The best order of 6 unequal line charges in a linear harmonic trap

6 classical particles move on the x axis: 1 of kind A (charge q = 1, trap energy x²), 2 of kind B (charge q = 1, trap energy 2x²), 2 of kind C (charge q = 2, trap energy 1.5x²) and 1 of kind D (charge q = 4, trap energy 1.5x²). A pair at distance r adds −qq′ ln r. Find the order in the ground state, and enclose its energy E₀.

Bounds, including the cost of other orders, are rounded outwards (lower ones down, upper ones up), and the closest rival's energy down and its slack up. Percentages come from the printed bounds.

Clusters first. Write each trap energy as kx²/2. The k total 19, so Lagrange's identity bounds the trap energy below by Σ_pairs kk′r²/38, and each pair can be minimized alone.
pair | number | energy | best r | minimum
AB | 2 | (4/19)r² − ln r | 1.541 | 0.0675
AC | 2 | (3/19)r² − 2 ln r | 2.517 | −0.8458
AD | 1 | (3/19)r² − 4 ln r | 3.559 | −3.0779
BB | 1 | (8/19)r² − ln r | 1.09 | 0.4141
BC | 4 | (6/19)r² − 2 ln r | 1.78 | −0.1527
BD | 2 | (6/19)r² − 4 ln r | 2.517 | −1.6917
CC | 1 | (9/38)r² − 4 ln r | 2.906 | −2.2670
CD | 2 | (9/38)r² − 8 ln r | 4.11 | −7.3066
So E₀ ≥ −25.10. The sum of a triple's three such pair energies has the minimum (certified as below) ABB 0.752 (×1), ABC −0.840 (×4), ABD −4.667 (×2), CAC −3.383 (×1), CAD −10.746 (×2), BBC 0.389 (×2), BBD −2.689 (×1), CBC −2.491 (×2), CBD −9.144 (×4), CCD −15.494 (×1). Each pair lies in 4 triples, and dividing the total by 4 gives E₀ ≥ −23.95. The 15 clusters of 4, divided by 6, give −22.22. The 6 clusters of 5, divided by 4, give −20.55.

In a fixed order each pair energy is convex in x′ − x, so it lies above its tangent at trial positions, a constant force qq′/r. The particles then decouple. With G the net force on one from the others, minimizing kx²/2 − Gx gives E ≥ E_trial − Σ (kx − G)²/(2k) for that whole order. Take CCBBAD at −2.4, −1.1, −0.2, 0.3, 0.9, 2.8. For each later particle, a row gives the distance, the pair energy and the force on that particle.
C₁ | 1.3, −1.0495, 3.077 | 2.2, −1.5769, 0.909 | 2.7, −1.9865, 0.741 | 3.3, −2.3878, 0.606 | 5.2, −13.1893, 1.538
C₂ | 0.9, 0.2107, 2.222 | 1.4, −0.6729, 1.429 | 2, −1.3863, 1 | 3.9, −10.8878, 2.051
B₃ | 0.5, 0.6931, 2 | 1.1, −0.0953, 0.909 | 3, −4.3944, 1.333
B₄ | 0.6, 0.5108, 1.667 | 2.5, −3.6652, 1.6
A₅ | 1.9, −2.5674, 2.105
particle | G | kx | slack
C₁ | −6.871 | −7.2 | 0.018
C₂ | −3.625 | −3.3 | 0.018
B₃ | −1.111 | −0.8 | 0.012
B₄ | 0.903 | 1.2 | 0.011
A₅ | 2.077 | 1.8 | 0.019
D₆ | 8.627 | 8.4 | 0.0086
The rows' pair energies sum to −20.19 − 12.7363 − 3.7966 − 3.1544 − 2.5674, and the trap adds 23.2850. The minimum for CCBBAD is therefore in [−19.247, −19.159].

trial for CCBBAD | lower | upper | gap/(Σ_pairs qq′)
equal spacing 1 from −2.5, matched to the equilibrium | −25.7 | −16.3 | 20%
equilibrium rounded to 0.1 | −19.247 | −19.159 | 0.19%
equilibrium rounded to 0.01 | −19.18954 | −19.18916 | 0.00081%
equilibrium rounded to 0.001 | −19.1893221 | −19.1893125 | 2.0×10⁻⁵%
Here Σ_pairs qq′ = 47. Measured from the final upper bound, the cluster bounds leave 13%, 10%, 6.4% and 2.9%.

The closest rival, CCABBD, taken at −2.4, −1.2, −0.4, 0.2, 0.7, 2.8, has the unbalanced forces −0.086, −0.048, 0.474, −0.474, −0.098, −0.168, so it can't go below its energy less its slack, −18.634 − 0.092 = −18.726. Certifying all 90 orders (up to reflection) at their equilibria, in interval arithmetic, took 0.1 s. The table has the lowest 14 and the highest two.
rank | order | spacings | E, at least
1 | CCBBAD | 1.23, 0.89, 0.51, 0.66, 1.91 | −19.1893156
2 | CCABBD | 1.21, 0.84, 0.53, 0.51, 2.09 | −18.656
3 | CABBCD | 1.06, 0.68, 0.50, 0.83, 2.12 | −18.640
4 | CCBABD | 1.22, 0.89, 0.51, 0.48, 2.07 | −18.593
5 | CACBBD | 1.02, 0.77, 0.75, 0.52, 2.10 | −18.241
6 | CBABCD | 1.24, 0.44, 0.53, 0.83, 2.11 | −17.78
7 | CABCBD | 1.05, 0.68, 0.66, 0.66, 2.09 | −17.72
8 | ACBBCD | 0.85, 0.99, 0.51, 0.83, 2.12 | −17.58
9 | CBBACD | 1.26, 0.49, 0.48, 0.81, 2.10 | −17.57
10 | CBCBAD | 1.24, 0.60, 0.72, 0.67, 1.91 | −17.55
11 | CBBCAD | 1.26, 0.50, 0.68, 0.81, 1.88 | −17.38
12 | ACCBBD | 0.81, 1.07, 0.76, 0.52, 2.10 | −17.15
13 | CBCABD | 1.24, 0.59, 0.73, 0.47, 2.08 | −16.89
14 | CBACBD | 1.23, 0.43, 0.70, 0.66, 2.09 | −16.80
89 | BCADCB | 0.45, 0.76, 1.07, 1.24, 0.44 | 1.29
90 | BACDCB | 0.33, 0.62, 1.32, 1.24, 0.44 | 1.94
The first equilibrium's energy is at most −19.1893155. So −19.1893156 ≤ E₀ ≤ −19.1893155, and the ground state is CCBBAD. Any inequivalent order costs at least 0.53 more, about 1.1% of Σ_pairs qq′.